Is there a bond in the 3dπ state of CH⁶⁺?

An electron in ℝ³ has H = −½Δ − 6/r_A − 1/r_B in atomic units, with A and B fixed R apart. In ξ = (r_A+r_B)/R and η = (r_B−r_A)/R, the level that becomes 3d in the united atom, 3dπ, has axial angular momentum m = 1, no node in ξ and one node in η. With its energy E(R), does W = E + 6/R have a well, or dip under its limit at infinite R?

Bounds are rounded outwards (lower ones down, upper ones up), with distances after "good to" rounded up. The percentage and the limit on t come from the printed numbers, and are rounded down.

2pπ and 3dπ never cross, so at large R they end at −9/2 (n = 2 on A) and −2 (n = 3 on A), 3dπ with parabolic numbers n₁ = 0, n₂ = 1. There W ≈ −2 + 5/R − 3/(4R²) + 1/(4R³) (uncertified), which repels at long range through the charges 1 and 5 of the fragments.

With E = −2p²/R², 2r_Ar_B(H−E) is the sum of X = −∂(ξ²−1)∂ + 1/(ξ²−1) + p²(ξ²−1) − 7Rξ on ξ > 1 and Y = −∂(1−η²)∂ + 1/(1−η²) + p²(1−η²) − 5Rη on |η| < 1. X's lowest eigenvalue α and Y's second β grow with p and cancel at the level, so 3dπ lies above a trial energy exactly when α + β > 0 there. On Laguerre and Legendre series, X and Y are diagonal plus a sum of squares. Dropping the squares beyond a cut gives exact floors under α and β, and zeroing the coefficients beyond it gives ceilings. At R = 25.2, cuts at N Laguerre and L Legendre terms give:
N | L | W ≥ | W ≤ | above −2?
2 | 11 | −4.140 | −1.428 | undecided
2 | 13 | −2.340 | −1.629 | undecided
2 | 15 | −2.120 | −1.744 | undecided
2 | 17 | −1.869 | −1.789 | yes
2 | 19 | −1.812 | −1.800 | yes
2 | 21 | −1.804 | −1.802 | yes

By the virial theorem the product RE falls as R grows, with slope −⟨−½Δ⟩. So a floor under E at R keeps W ≥ −2 inwards as far as (RE + 6)/(−2). From R = 30:
E(30) ≥ −2.04, so RW ≥ 30×(−2.04) + 6 = −55.2, good to 27.6.
E(27.6) ≥ −2.04, so RW ≥ 27.6×(−2.04) + 6 = −50.304, good to 25.2.
E(25.2) ≥ −2.05, so RW ≥ 25.2×(−2.05) + 6 = −45.66, good to 22.9.
E(22.9) ≥ −2.05, so RW ≥ 22.9×(−2.05) + 6 = −40.945, good to 20.5.
E(20.5) ≥ −2.06, so RW ≥ 20.5×(−2.06) + 6 = −36.23, good to 18.2.
E(18.2) ≥ −2.06, so RW ≥ 18.2×(−2.06) + 6 = −31.492, good to 15.8.
E(15.8) ≥ −2.07, so RW ≥ 15.8×(−2.07) + 6 = −26.706, good to 13.4.
E(13.4) ≥ −2.08, so RW ≥ 13.4×(−2.08) + 6 = −21.872, good to 11.
E(11) ≥ −2.1, so RW ≥ 11×(−2.1) + 6 = −17.1, good to 8.6.
E(8.6) ≥ −2.13, so RW ≥ 8.6×(−2.13) + 6 = −12.318, good to 6.2.
E(6.2) ≥ −2.18, so RW ≥ 6.2×(−2.18) + 6 = −7.516, good to 3.8.
E(3.8) ≥ −2.31, so RW ≥ 3.8×(−2.31) + 6 = −2.778, good to 1.4.
E(1.4) ≥ −2.68, so RW ≥ 1.4×(−2.68) + 6 = 2.248, which isn't negative.
These 13 steps (80 ms) prove W ≥ −2 for all R ≤ 30. They exclude neither a well above −2 nor one beyond 30. The 5/R alone would allow steps of 5/2 ≈ 2.5; the first is 2.4, and the shortest but the last 2.3.

At R = 25.2, E ≤ −2.0408 lies at least 0.0408 under −2, which is at least 17.1% of the repulsion 6/25.2. Multiplying both charges by t and dividing R by t multiplies E by t² and the repulsion by t³, so 3dπ would dip under its limit for t < 0.171.